Bounds from closed walks for the Hubbard model on a chain with four-rings and five sites per cell at n = 1

Spin-½ electrons move on an infinite one-dimensional lattice with sites A, B, C, D and E in each cell. Each cell's bonds, with the far end's cell offset in brackets, are of two types:
  α: A–C, B–C, E–A(1), E–B(1)
  β: A–D, B–D, D–E, D–C(1)
Coordination numbers are 3 for A, B, C and E, and 4 for D.

  H = −Σ_bonds t T_ij + Σ_sites U d_i,

with T_ij = Σ_σ (c†_iσ c_jσ + h.c.), n_i = n_i↑ + n_i↓ and d_i = n_i↑ n_i↓. Here t = 1 and U = 3. There is n = 1 electron per site, and e is the ground-state energy per site. What do closed walks prove about e and ⟨d⟩?

Bounds are rounded outwards (lower ones down, upper ones up). Gaps come from the printed bounds, as does the percentage after “at least”, which is rounded down.

The Langer–Mattis bound. The lattice is bipartite, so averaging over particle–hole conjugation makes every ⟨n_iσ⟩ = ½. Then b_iσ = (2n_i,−σ − 1)c_iσ has {b, b†} = 1 and ⟨{c, b†}⟩ = 0, so c and b obey Pauli's principle as two orbitals would. Since d = (c†b + b†c)/4 + n_σ/2, H is quadratic in them apart from U/4 per site, and a level ε of the hopping matrix gives the block [[ε, 0.375], [0.375, 0]] for each spin. Filling the negative levels gives
  e ≥ 0.75 − avg √(ε² + 0.5625),
where avg is the mean over that matrix's spectrum. The Fermi sea in a staggered magnetic field ±Δ has ⟨d_i⟩ = ¼ − m_i², m_i being its staggered shift of ⟨n_i↑⟩. With |U|m² ≥ 2Δm − Δ²/|U|,
  e ≤ 0.75 + Δ²/3 − avg √(ε² + Δ²).

At wave number k the levels solve ε⁵ − 8ε³ + (8 cos k)ε² = 0. Let w count the walks of j steps to each site. Then Σw², averaged over the start, is M_2j = avg ε^2j.
  From A (and likewise B, C and E), by j:
    1: 1 on E(−1), C, D. Σw² = 3.
    2: 3 on A, B; 2 on D(−1); 1 on E, C(1). Σw² = 24.
    3: 8 on E(−1), C, D; 2 on A(−1), B(−1), A(1), B(1). Σw² = 208.
    4: 24 on A, B; 20 on D(−1); 12 on E, C(1); 4 on E(−2), C(−1), D(1). Σw² = 1888.
    5: 72 on D; 68 on E(−1), C; 28 on A(−1), B(−1), A(1), B(1); 8 on D(−2); 4 on E(1), C(2). Σw² = 17664.
    6: 208 on A, B; 192 on D(−1); 128 on E, C(1); 64 on E(−2), C(−1), D(1); 8 on A(−2), B(−2), A(2), B(2). Σw² = 168704.
  From D, by j:
    1: 1 on A, B, E, C(1). Σw² = 4.
    2: 4 on D; 2 on E(−1), C, A(1), B(1). Σw² = 32.
    3: 8 on A, B, E, C(1); 4 on D(−1), D(1). Σw² = 288.
    4: 32 on D; 20 on E(−1), C, A(1), B(1); 4 on A(−1), B(−1), E(1), C(2). Σw² = 2688.
    5: 72 on A, B, E, C(1); 48 on D(−1), D(1); 8 on E(−2), C(−1), A(2), B(2). Σw² = 25600.
    6: 288 on D; 192 on E(−1), C, A(1), B(1); 64 on A(−1), B(−1), E(1), C(2); 16 on D(−2), D(2). Σw² = 247296.
So M_2 = (4 × 3 + 4)/5 = 3.2, M_4 = (4 × 24 + 32)/5 = 25.6, M_6 = (4 × 208 + 288)/5 = 224, M_8 = (4 × 1888 + 2688)/5 = 2048, M_10 = 19251.2 and M_12 = 184422.4.

In x = ε², the square root has negative even derivatives and positive odd ones. So Gauss's quadrature overestimates its mean, and Radau's, with an extra node at x = 0, underestimates it.
  One Gauss node, at M_2: e ≥ 0.75 − √(3.2 + 0.5625) ≥ −1.1898.
  One Radau node, at M_4/M_2 = 8 with weight M_2²/M_4 = 0.4, and Δ = 1.1: 0.75 + 121/300 − (0.6) × 1.1 − (0.4)√(8 + 1.21) gives e ≤ −0.7205.
More nodes are zeros of the orthogonal polynomials P_(j+1) = εP_j − a_j P_(j−1), with a_j = 3.2, 4.8, 1.25, 49/12, 296/147, 4712/1813. Each sum is of weight × square root, and its bound is certified from unrounded values.
  Gauss, to M_6: 4x² − 37x + 16 = 0 at 0.454793 and 8.795207; 0.670855 × 1.008609 + 0.329145 × 3.059037 ≈ 1.683497, so e ≥ −0.9335.
  Radau, to M_8, Δ = 1.08: 3x² − 40x + 110 = 0 at 3.877800 and 9.455533; 0.534546 × 1.080000 + 0.215342 × 2.245930 + 0.250112 × 3.259131 ≈ 1.876101, so e ≤ −0.7373.
  Gauss, to M_10: 147x³ − 2256x² + 8128x − 1184 = 0 at 0.15202, 5.42058 and 9.77434; 0.59095 × 0.84529 + 0.20396 × 2.44603 + 0.20509 × 3.21510 ≈ 1.65780, so e ≥ −0.9078.
  Radau, to M_12, Δ = 1.07: 37x³ − 664x² + 3328x − 3824 = 0 at 1.63227, 6.36342 and 9.95026; 0.49289 × 1.07000 + 0.13989 × 1.66648 + 0.19021 × 2.74013 + 0.17701 × 3.33094 ≈ 1.87133, so e ≤ −0.7396.
Walks of 16 steps give −0.9044 ≤ e ≤ −0.7400, and of 24 steps give −0.9029 ≤ e ≤ −0.7401, and of 32 steps give −0.9028 ≤ e ≤ −0.7401, in <0.1 s. By Radau's rule the lower formula is at most −0.9027.

Anderson's bound instead spreads one cell of H − μN over equivalent terms of an operator h on the sites D0 E0 A1 B1 C1 D1, numbered from 1, and takes its lowest level over all particle numbers. Sites are named by position, so B1 is site B of cell 1. The best weights, at μ = 1.5, round to
  h = −4(T_23 + T_24 + T_35 + T_45)/4 − 4(T_12 + T_15 + T_36 + T_46)/4 + 12(d_2 + d_3 + d_4 + d_5)/4 + 3(d_1 + d_6)/2 − 6(n_2 + n_3 + n_4 + n_5)/4 − 1.5(n_1 + n_6)/2.
With 0, 1, 2, … electrons the lowest levels are about 0.00, −4.10, −7.81, −9.29, −10.47, −11.24, −12.061, −11.24, −10.47, −9.29, −7.81, −4.10, 0.00. The proved minimum gives e ≥ [−12.0608 + 1.5 × 5]/5 ≥ −0.9122.
Below, U varies, and the best bounds' gap is relative to |upper bound|.
U | Langer–Mattis | cluster | upper bound | gap
0.75 | −1.1395 | −1.2438 | −1.0895 | 4.6%
1.5 | −1.0493 | −1.1180 | −0.9569 | 9.7%
3 | −0.9028 | −0.9122 | −0.7401 | 22%
6 | −0.6916 | −0.6425 | −0.4727 | 36%
12 | −0.4510 | −0.3860 | −0.2579 | 50%
The cluster is better at U = 6 and 12. At large U the two formulas tend to −6.4/|U| and −3.2/|U|.

At U = 3, a matrix-product state of bond dimension 100 improves the upper bound to −0.7807, so at least 24% of the gap between the two 32-step bounds lies on the upper side. Thus −0.9028 ≤ e ≤ −0.7807. The lower bound comes from walks of 32 steps, by a separate certificate that is not shown. Since e is concave in U with slope ⟨d⟩, the chord to U = 6 gives ⟨d⟩ ≥ (−0.6425 + 0.7807)/3 ≥ 0.046, and that to U = 0.75 gives ⟨d⟩ ≤ (−0.7807 + 1.1395)/2.25 ≤ 0.160. Uncertified, the lower formula's slope is 0.087, and the best trial state has 0.111.